The low levels of BeH₆⁹⁺ as a piece of the square lattice

Nuclei 1–7, of charges 1, 1, 1, 4, 1, 1, 1, are fixed in the xy plane at (0,0), (0,1), (0,2), (1,2), (1,3), (2,3) and (3,3), in units of 0.8. An electron in ℝ³, at distances r₁, …, r₇ from them, has H = −½Δ − 1/r₁ − 1/r₂ − 1/r₃ − 4/r₄ − 1/r₅ − 1/r₆ − 1/r₇ in atomic units. Which levels lie below −5.78, and in what order?

Bounds are rounded outwards (lower ones down, upper ones up). Gaps come from the printed bounds, as does the estimate's percentage error, which is rounded down.

The point group C₂v makes the sites within {1,7}, {2,6} and {3,5} equivalent. Its 4 symmetry sectors are named here by a function that belongs to each, about the centroid, (s) being the invariant one. The second level of (s) is called 2(s). One s orbital on each of the 7 sites spans 4×(s) and 3×(x+y), and the 21 p orbitals span 7×(s), 4×(z), 7×(x+y) and 3×(z(x+y)).

Charge 4 alone has shells at −8, −2 and −8/9, and the others add −5.39 at its site. First-order perturbation theory within each shell is uncertified, and its states needn't resemble the true ones. Matched to each sector's levels by rank, it puts 1(s) near −13.37, 1(x+y) near −6.951, 2(s) near −6.337, 1(z) near −5.903 and 3(s) near −5.769.

By Birman–Schwinger, the levels below −(3.4)²/2 are as many as the eigenvalues above 3.4 of Σ ZᵢPᵢₙ/n, where Zᵢ is site i's charge and Pᵢₙ projects on its shell n of Sturmians (hydrogen orbitals with exponent 3.4) in the inner product of −½Δ + 5.78. Past shell N, replacing 1/n by 0 can only lower that count, and by 1/(N+1) only raise it. The larger count is finite once 10/(N+1) < 3.4, from N = 2 on. Interval arithmetic gives these numbers of levels in each sector, and of states in all:
N | (s) | (z) | (x+y) | others | states | time
2 | 1–12 | 0–4 | 0–10 | 0–3 | 1–29 | 10 ms
3 | 1–4 | 0–1 | 1–2 | 0 | 2–7 | 20 ms
4 | 2–3 | 0–1 | 1 | 0 | 3–5 | 20 ms
6 | 3 | 1 | 1 | 0 | 5 | 60 ms
So exactly 5 states, not counting spin, lie below −5.78.

Moving the exponent from 3.4 until a count changes encloses each level E.
level | N=4 (80 ms) | N=8 (0.3 s) | N=11 (2.3 s) | functions | last gap/(−E)
1(s) | [−14.6, −11.6] | [−13.61, −13.08] | [−13.50, −13.27] | 1019 | 2%
2(s) | [−7.71, −5.90] | [−7.15, −6.89] | [−7.090, −6.994] | 1019 | 1%
3(s) | [−6.79, −5.40] | [−6.49, −6.34] | [−6.459, −6.414] | 1019 | 0.7%
1(z) | [−6.49, −5.43] | [−6.264, −6.199] | [−6.254, −6.237] | 785 | 0.3%
1(x+y) | [−7.87, −6.55] | [−7.586, −7.508] | [−7.576, −7.558] | 983 | 0.2%
Of 7 pairs of levels in different sectors, these columns order 3, 7 and 7. N = 11 proves 1(s) < 1(x+y) < 2(s) < 3(s) < 1(z).

The first excitation, to 1(x+y), costs between 5.69 and 5.95. The first-order estimate wrongly puts 1(z) below 3(s). The estimate −5.769 for 3(s) is at least 10% too high.

With all lengths times 0.5, N = 11 gives 1(s) in [−18.453, −18.390], 1(x+y) in [−10.641, −10.630], 2(s) in [−8.8961, −8.8873], 3(s) in [−8.284, −8.219] and 1(z) in [−8.3491, −8.3441]. So on the way 3(s) crosses 1(z).